A particle in a convex pentagon

The vertices are A(0, 0), B(7, 2), C(5, 7), D(2, 7) and E(0, 6). Bound the lowest eigenvalue λ of the continuum −∇² with hard walls.

Bounds are rounded outwards (lower ones down, upper ones up), and mean energies are rounded up. Gaps and errors come from the printed bounds.

Each side has a linear function d that vanishes on it, and a point's distance from it is d/|∇d|.

side | function | length | value at (3, 4) | length/distance
AB | d₁ = 7y − 2x | √53 | 22 | 53/22
BC | d₂ = 39 − 5x − 2y | √29 | 16 | 29/16
CD | d₃ = 7 − y | 3 | 3 | 1
DE | d₄ = x + 12 − 2y | √5 | 7 | 5/7
EA | d₅ = x | 6 | 3 | 2

The area is S = 36, the perimeter P = 23.9013, and the last column adds up to Q = 7.9359. As 2d₁ + 7d₂ + 39d₅ = 273, the inradius is R ≤ 273/(2√53 + 7√29 + 39) ≤ 2.992. With j = 2.4048255… the first zero of J₀, the classical inequalities for convex regions give:

name | inequality | bound
Hersch | λ ≥ (π/2R)² | 0.2756
Makai | λ ≥ (πP/4S)² | 0.2719
Faber–Krahn | λ ≥ πj²/S | 0.5046
Pólya–Szegő | λ ≤ j²Q/2S | 0.6375
Pólya | λ ≤ (πP/2S)² | 1.088

Next, |∇ψ|² = (2/21)(∂xψ − 3∂yψ)² + (1/3)(∂xψ)² + (1/7)(2∂xψ + ∂yψ)². The longest chords in these directions are (45/23)×(1, −3) (between D and (91/23, 26/23)), 7×(1, 0) (between B and (0, 2)) and (13/4)×(2, 1) (between A and (13/2, 13/4)). On a chord t×v, the squared derivative along v costs at least π²/t², so λ ≥ π²(1058/42525 + 1/147 + 16/1183) ≥ 0.4461.

Barta's bound is the infimum of −∇²φ/φ for a positive φ. With φ = d₁ d₂^0.8 d₃^0.6 d₄^0.3 d₅^0.9 that ratio is

4.64/d₂² + 0.24/d₃² + 1.05/d₄² + 0.09/d₅² + 6.4/(d₁d₂) + 8.4/(d₁d₃) + 9.6/(d₁d₄) + 3.6/(d₁d₅) − 1.92/(d₂d₃) + 0.48/(d₂d₄) + 7.2/(d₂d₅) − 0.72/(d₃d₄) − 0.54/(d₄d₅).

Exact Bernstein coefficients on 13 triangles show it to be at least 0.39. At (2.9, 4.3), where d = (24.3, 15.9, 2.7, 6.3, 2.9), it is 0.3912. This bound is below Faber–Krahn's.

Crouzeix–Raviart elements prove λ₂ ≥ 1.32, so Temple's bound is mean − variance/(1.32 − mean). The trial states are d₁d₂d₃d₄d₅ times a polynomial. The mean energy and variance below belong to the polynomial that is best for Temple, and Rayleigh's upper bound has its own.

degree | terms | mean | variance | Temple | Rayleigh | gap/Rayleigh | time
0 | 1 | 0.7243 | 0.3708 | 0.1018 | 0.7243 | 86% | 7 ms
1 | 3 | 0.5969 | 0.06704 | 0.5041 | 0.5835 | 14% | 9 ms
2 | 6 | 0.6314 | 0.0726 | 0.5259 | 0.5620 | 6.4% | 10 ms
4 | 15 | 0.6787 | 0.0910 | 0.5368 | 0.5527 | 2.9% | 20 ms
6 | 28 | 0.6750 | 0.0881 | 0.5384 | 0.5505 | 2.2% | 30 ms
8 | 45 | 0.6721 | 0.0858 | 0.5396 | 0.54982 | 1.9% | 50 ms

Lehmann–Goerisch with 546 quintic finite-element functions gives 0.5493459 ≤ λ ≤ 0.5493462. Measured from the latter, Temple's error at degree 8 is about 21 times Rayleigh's. At D, with 153.4°, ψ grows as r^1.17, but these polynomials as r².